Thermal correlation of the spin-½ XY model in a field on the chain with second neighbours at T = 5

The infinite chain with second neighbours has a site at each integer. Sites that differ by 1 share a bond of type 1, and those that differ by 2 share a bond of type 2. Each site has Pauli matrices X, Y, Z, and H is the sum of XᵢXⱼ + YᵢYⱼ over bonds of type 1, −(1/2) XᵢXⱼ − (1/2) YᵢYⱼ over bonds of type 2 and −2 Zᵢ over sites. Bound ⟨X₁X₂⟩, where spin 1 is on the site at 0 and spin 2 is on the site at 1, in any equilibrium state at temperature T = 5 that has all of H's symmetries.

Bounds are rounded outwards (lower ones down, upper ones up), unless marked "about". Gaps come from the printed numbers.

In equilibrium no local operator a can lower the free energy, which gives the energy–entropy balance ⟨a†[H,a]⟩/T ≥ ⟨a†a⟩ ln(⟨a†a⟩/⟨aa†⟩). The right side is convex, and so at least its tangent (1 + t)⟨a†a⟩ − c⟨aa†⟩ whenever c ≥ eᵗ.

Let spins 3, 4, 5 and 6 be those at positions −1, 2, −2 and 3. Then [H, X₁] = −2iZ₁Y₂ − 2iZ₁Y₃ + iZ₁Y₄ + iZ₁Y₅ − 4iY₁ and [H, Z₁] = −2iY₁X₂ − 2iY₁X₃ + 2iX₁Y₂ + 2iX₁Y₃ + iY₁X₄ + iY₁X₅ − iX₁Y₄ − iX₁Y₅, and so on. Symmetry, with complex conjugation, reduces the averages needed below to m₁ = ⟨X₁X₂⟩, m₂ = ⟨Z₁Z₂⟩, m₃ = ⟨X₂X₃⟩, m₄ = ⟨X₂X₅⟩ and m₅ = ⟨Z₁⟩. Each inequality is scaled to whole numbers.

For a lower bound:
a = X₂ − X₁Z₂ − iY₁ + iZ₁Y₂ has ⟨a†a⟩ = 4 − 4m₂, ⟨aa†⟩ = 4 + 4m₂ and ⟨a†[H,a]⟩ = 16m₃, and with t = 1/2, c = 5/3 gives 5 + 95m₂ + 24m₃ ≥ 0.
a = Z₂ − iX₁Y₂ + iY₁X₂ − Z₁ has ⟨a†a⟩ = 4 − 8m₁ − 4m₂, ⟨aa†⟩ = 4 + 8m₁ − 4m₂ and ⟨a†[H,a]⟩ = 16 − 56m₁ − 16m₂ + 32m₃ − 8m₄, and with t = 2, c = 15/2 gives 53 + 182m₁ − 53m₂ + 16m₃ − 4m₄ ≥ 0.
Added with weights 4, 7, these make 391 + 1274m₁ + 9m₂ + 208m₃ − 28m₄ ≥ 0. As no m exceeds 1 in size, m₁ ≥ −318/637, about −0.499.

For an upper bound:
a = Z₂ + iX₁Y₂ − iY₁X₂ − Z₁ has ⟨a†a⟩ = 4 + 8m₁ − 4m₂, ⟨aa†⟩ = 4 − 8m₁ − 4m₂ and ⟨a†[H,a]⟩ = −16 − 40m₁ + 16m₂ + 8m₄, and with t = −1/4, c = 11/14 gives −107 − 710m₁ + 107m₂ + 56m₄ ≥ 0.
a = X₂ − X₁Z₂ + iY₁ − iZ₁Y₂ has ⟨a†a⟩ = 4 + 4m₂, ⟨aa†⟩ = 4 − 4m₂ and ⟨a†[H,a]⟩ = −16m₁ + 16m₃ + 16m₅, and with t = 1/2, c = 5/3 gives 5 − 24m₁ − 95m₂ + 24m₃ + 24m₅ ≥ 0.
The positive operator (1 − X₂X₅)(1 − X₁X₅) gives 1 + m₁ − m₃ − m₄ ≥ 0.
Added with weights 1, 1, 24, these make −78 − 710m₁ + 12m₂ + 32m₄ + 24m₅ ≥ 0. As no m exceeds 1 in size, m₁ ≤ −1/71, about −0.014.

Imposing this for every a on k connected sites, at 12 equally spaced t up to ±1.375, with stationarity and positive density matrices on k + 1 sites, is a semidefinite program. Gaps are relative to the size of a 14-site cluster's uncertified −0.20.
k | shapes of k sites | unknown averages | m₁ ≥ | m₁ ≤ | gap | time
1 | 1 | 5 | −1.000 | 0.313 | 657% | 0.1 s
2 | 2 | 19 | −0.326 | −0.091 | 118% | 0.3 s
3 | 3 | 97 | −0.264 | −0.145 | 60% | 4 s

At k = 3, the range is [−0.662, 0.634] without the balance inequalities, [−0.482, −0.139] with only the negative t, [−0.265, −0.109] with only the positive t, and [−0.275, −0.143] with four t up to ±1.125. Leaving out stationarity changes neither end by as much as 0.001. At other temperatures, with the t spaced to suit, it is [−0.056, −0.048] at T = 20, [−0.122, −0.089] at T = 10, [−0.467, −0.181] at T = 5/2 and [−0.596, −0.164] at T = 5/4.